Weighted clusters for the spin-1/2 ring-exchange model on the ruby lattice with the short diagonals of its hexagons, J = (1, 1, 1), K = 0.3

Spins 1/2 sit on the infinite ruby lattice with the short diagonals of its hexagons. Its 2D cell has six sites (A1 to A6), and A2(1,0) is A2 shifted by (1,0) cells. Each cell's 18 bonds form three symmetry classes:
class 1, J₁ = 1: A1–A2(1,0), A1–A4(1,−1), A2–A4(0,−1), A3–A5(0,−1), A3–A6(1,−1), A5–A6(1,0) (making triangles)
class 2, J₂ = 1: A1–A3, A1–A5, A2–A3, A2–A6, A4–A5, A4–A6 (making hexagons)
class 3, J₃ = 1: A1–A2, A1–A4, A2–A4, A3–A5, A3–A6, A5–A6 (short diagonals, making triangles)
H = Σ J Sᵢ·Sⱼ + K Σ R counts each bond once, with K = 0.3 and ħ = 1. Each cell has a term R on the rings A1–A2(1,0)–A6(1,0)–A5, A1–A3–A6(1,−1)–A4(1,−1) and A2–A3–A5(0,−1)–A4(0,−1). It is the cyclic permutation of the four spins plus its inverse. Bound the ground-state energy per site, e.

Bounds are rounded outwards (lower ones down, upper ones up). Unless stated otherwise, gaps and percentages come from the printed numbers.

Let c₁, c₂, c₃ be the means of ⟨S·S⟩ over each class and r that of ⟨R⟩ over the rings. Then e = c₁ + c₂ + c₃ + 0.15 r. One bond has S·S = −3/4, 1/4 at total spin 0, 1, with levels −0.75, 0.25. R lies between −2 and 2. Term by term, e ≥ −3 × 0.75 − (1/2) × 0.6 = −2.5500.

Any state bounds e from above. These repeat a unit along the given cell vectors, perhaps with commuting or disjoint gates on top, so that interval arithmetic can evaluate them on the infinite lattice.
optimized unit | repeated by | e ≤
24 unentangled spins | (2,0) (0,2) | −0.3937
one 12-site cluster | (1,0) (1,−2) | −0.5517
one 12-site cluster joined by four 3-site gates | (1,0) (1,−2) | −0.5902

For Anderson's cluster bound, spread one cell's total couplings, 6 for c₁, 6 for c₂, 6 for c₃ and 0.9 for r, over the matching terms in a cluster, to make an operator W. Averaged over its symmetry copies, ⟨W⟩ = 6e in the ground state, so e ≥ λ/6 for its lowest eigenvalue λ. The weights can be tuned, and other terms added with weights that cancel over equivalent places, since neither changes that average. These are five of 37 clusters tried with tuned weights, each the best trade-off of bound and simplicity in its size range, except III, picked as a weaker contrast:
I, A1 with four of its six neighbours and three further sites: A1, A3, A5, A6, A2(1,0), A4(1,−1), A6(1,0), A6(1,−1)
II, A1 with its six neighbours and three further sites: A1, A3, A5, A6, A2, A4, A2(1,0), A4(1,−1), A6(1,0), A6(1,−1)
III, a square with eight of its ten neighbours: A1, A5, A6(1,0), A2(1,0), A3, A4, A3(1,0), A4(1,0), A2, A6, A1(1,0), A5(1,0)
IV, a class-1 triangle with ten of its twelve neighbours: A1, A2(1,0), A4(1,−1), A3(1,0), A6(1,0), A5, A5(1,−1), A3, A6(1,−1), A2, A2(1,−1), A4, A1(1,−1)
V, a square with eight of its ten neighbours and four further sites: A1, A5, A6(1,0), A2(1,0), A3, A4, A3(1,0), A4(1,0), A2, A6, A1(1,0), A5(1,0), A1(−1,0), A5(−1,0), A2(2,0), A6(2,0)

The table has certified lower bounds on e, with the number of free weights in brackets. The gap is from a row's best bound to the best trial state's energy, relative to 0.6277, that state's depth below the infinite-temperature energy 0.0375.
cluster | sites | bonds by class | equal weights | tuned weights | added pair terms | added four-site terms | gap | seconds
I | 8 | 5+4+3 | −0.9341 | −0.8853 (4) | −0.8795 (6) | −0.8712 (12) | 45% | 0.2
II | 10 | 5+8+6 | −0.8876 | −0.7848 (8) | −0.7755 (15) | −0.7523 (116) | 26% | 2
III | 12 | 2+12+12 | −0.9674 | −0.8811 (5) | −0.8730 (6) | −0.8504 (25) | 41% | 1
IV | 13 | 6+10+9 | −0.8782 | −0.7551 (12) | −0.7434 (29) | not run | 24% | 4
V | 16 | 6+14+12 | −0.9034 | −0.8509 (8) | −0.8425 (14) | not run | 40% | 27
On IV, tuned weights close 43% of the gap from −0.8782 and added pair terms 4.1%. The 13 sites of IV beat the 16 of V by 0.0991.

Number the sites of IV from 1 to 13. Each row's terms share its weight evenly.
for | terms | equal weight | mean in a ground state of that W | tuned weight
c₁ | 1–2, 2–3 | 2 | −0.192 | 3.27
c₁ | 1–3 | 1 | −0.346 | 2.34
c₁ | 4–7, 5–6 | 2 | −0.492 | 0.14
c₁ | 8–9 | 1 | −0.178 | 0.25
c₂ | 1–6, 3–7 | 1.2 | −0.015 | 2.22
c₂ | 1–8, 3–9 | 1.2 | −0.209 | 2.14
c₂ | 2–4, 2–5 | 1.2 | −0.246 | 0.26
c₂ | 6–12, 7–13 | 1.2 | −0.284 | 0.59
c₂ | 8–10, 9–11 | 1.2 | −0.343 | 0.79
c₃ | 1–10, 3–11 | 4/3 | 0.034 | 2.54
c₃ | 1–12, 3–13 | 4/3 | −0.079 | 2.38
c₃ | 4–5 | 2/3 | 0.005 | 0.08
c₃ | 6–8, 7–9 | 4/3 | −0.266 | 0.44
c₃ | 10–12, 11–13 | 4/3 | −0.575 | 0.56
r | 1–2–5–6, 2–4–7–3 | 0.6 | −0.849 | 0.54
r | 1–8–9–3 | 0.3 | −1.244 | 0.36
Equal weights let c₃ be −0.575 on 10–12 but 0.034 on the equivalent 1–10. Tuning gives these two terms the weights 0.28 and 1.3, and both means become −0.175 in a mixture of the tuned W's lowest states. For total Sᶻ = 1/2, 3/2, 5/2, 7/2, 9/2, W's lowest levels are −4.5308, −4.5308, −4.4641, −4.3226, −3.7529, and no other sector goes below the least of them. With these rounded weights, interval Cholesky factorization proves W ≥ −4.5309, so e ≥ −0.7552. The table's −0.7551 comes from a separate certificate, with the weights tuned to seven decimals.

That optimum still tells apart operators that the lattice makes equivalent. Added terms equalize the sets (a), (b) and (c) in turn, each the best of up to four tried, using ten of the 17 further free weights.
set | added terms | mean just before its turn | weight
(a) | S·S on 1–4, 3–5 | −0.056 | 0.13
(a) | S·S on 1–7, 3–6 | −0.039 | 0.41
(a) | S·S on 2–8, 2–9 | −0.094 | −0.09
(a) | S·S on 4–13, 5–12 | −0.258 | −0.27
(a) | S·S on 8–11, 9–10 | −0.164 | −0.18
(b) | S·S on 1–11, 3–10 | 0.001 | 0.39
(b) | S·S on 2–12, 2–13 | −0.058 | −0.02
(b) | S·S on 4–6, 5–7 | −0.057 | −0.12
(b) | S·S on 4–9, 5–8 | −0.057 | −0.19
(b) | S·S on 6–9, 7–8 | −0.058 | −0.06
(c) | S·S on 1–5, 3–4 | 0.135 | −0.45
(c) | S·S on 1–9, 3–8 | 0.145 | 0.11
(c) | S·S on 2–6, 2–7 | 0.157 | 0.34
The 16 earlier weights are now 3.31, 2.45, 0.17, 0.07, 2.29, 2.21, 0.39, 0.54, 0.57, 2.47, 2.4, 0.12, 0.43, 0.58, 0.53, 0.37. With this rounding, W ≥ −4.4664, so e ≥ −0.7444, a gain of 0.0108. With unrounded weights, the three steps bring 74%, 19% and 7% of the gain. The table's −0.7434 comes from a separate certificate, with all 29 free weights tuned to seven decimals.

The best lower bound is the table's entry for IV with added pair terms, whose certificate isn't printed. So −0.7434 ≤ e ≤ −0.5902, which is 0.1965 to 0.3497 below the unentangled state's −0.3937. Diagonalizing 18 sites with periods (1,1) (1,−2) gives an uncertified −0.6863.
uncertified mean | optimum of cluster IV | best trial state | difference × coefficient in e
c₁ | −0.2065 | −0.1624 | 0.0441
c₂ | −0.2063 | −0.1995 | 0.0068
c₃ | −0.1728 | −0.1383 | 0.0345
r | −1.0515 | −0.6002 | 0.0677
The last column adds up to 0.1531, which differs from cluster IV's gap of 0.1532 owing to rounding.

Retuning cluster IV, without added terms, at other values of K gives these bounds, beside its uncertified means:
K | e ≥ | c₁ | c₂ | c₃ | r
−0.3 | −0.7467 | −0.20 | −0.20 | −0.19 | 1.04
−0.1 | −0.6598 | −0.21 | −0.21 | −0.21 | 0.62
0.1 | −0.6613 | −0.21 | −0.22 | −0.20 | −0.73
0.5 | −0.8646 | −0.20 | −0.22 | −0.16 | −1.14
0.7 | −0.9812 | −0.20 | −0.22 | −0.15 | −1.19
1.1 | −1.2260 | −0.19 | −0.22 | −0.13 | −1.25
Used as a trial state at another K, the original ground state has energy e + (0.5 r)(K − 0.3), which can't be below that row's bound. Since e ≤ −0.5902, K = 1.1 gives r ≥ (−1.2260 + 0.5902)/0.4 ≥ −1.590 and K = −0.1 gives r ≤ (−0.6598 + 0.5902)/(−0.2) ≤ 0.348.